Quantum Max Cut on a graph with 7 vertices and 10 edges

On 7 qubits, hᵢⱼ = (1 − SWAPᵢⱼ)/2 projects on a singlet. Bound the top eigenvalue λ of Σ hᵢⱼ over the 10 edges 1–2, 1–3, 2–3, 3–4, 3–6, 4–5, 4–6, 4–7, 5–6, 6–7.

Bounds are rounded outwards (lower ones down, upper ones up). Percentages come from the printed bounds, and the share of λ that the matching achieves is rounded down.

Any state's score bounds λ from below. A maximum cut, {1,3,5,7} | {2,4,6}, misses 1–3, 4–6, and scores 8/2 as a product state. Singlets on the matching 1–3, 4–7, 5–6 leave 1/4 on the other edges, and score 3 + 7/4 = 4.75.

From above, a star of d edges has Σh ≤ (d+1)/2, so the positive parts of 2⟨h⟩ − 1 form a fractional matching. Its dual, yᵢ + yⱼ ≥ 1 with y = 1/2 on every vertex, gives λ ≤ (10 + 3.5)/2 = 6.75.

Squares of Hermitian operators are nonnegative, and expand by h² = h and {hᵢⱼ, hᵢₖ} = (hᵢⱼ + hᵢₖ − hⱼₖ)/2. Images are under the 8 symmetries generated by (1 2), (5 7) and (4 6).
  (2 − (h₃₄ + h₄₅ + h₄₆ + h₄₇))² = 4 − 1.5(h₃₄ + h₄₅ + h₄₆ + h₄₇) − 0.5(h₃₅ + h₃₆ + h₃₇ + h₅₆ + h₅₇ + h₆₇), weight 3, 2 images
  (3 − 2(h₁₂ + h₁₃ + h₂₃))² = 9 − 6(h₁₂ + h₁₃ + h₂₃), weight 1
The weighted sum is ≥ 0, with constant 2×3×4 + 9 = 33. Dropping non-edges, each coefficient of −h should reach 6:
  1–2: 6
  1–3, 2–3: 6
  3–4, 3–6: 3×1.5 + 3×0.5 = 6
  4–5, 4–7, 5–6, 6–7: 3×1.5 + 3×0.5 = 6
  4–6: 2×3×1.5 = 9
So λ ≤ 33/6 = 5.5.

An eigenstate of total spin 1/2 attains this, so λ = 5.5 exactly, and the stars are 23% off. At level k of a hierarchy, a semidefinite program finds the best sum of squares of degree-k polynomials in Paulis or swaps:
  Pauli level 1 (9 moments): λ ≤ 7.3751, 34% off
  swap level 1 (36 moments): λ ≤ 5.50001, <0.001% off

Total spin 7/2 scores 0. For each lower total spin S, the top eigenvalue, and its bound from swap level 1 with ⟨hS²⟩ = S(S+1)⟨h⟩ imposed:
  S = 5/2, irrep [6,1], dimension 7 − 1 = 6: x/2 ≈ 2.841, where x³ − 10x² + 27x − 14 = 0; bound 2.841
  S = 3/2, irrep [5,2], dimension 21 − 7 = 14: 4.551; bound 4.594
  S = 1/2, irrep [4,3], dimension 35 − 21 = 14: 5.5; bound 5.501
Only S = 1/2 has a bound reaching λ.

By the printed squares alone, the matching achieves 4.75/5.5 ≥ 86.3% of λ.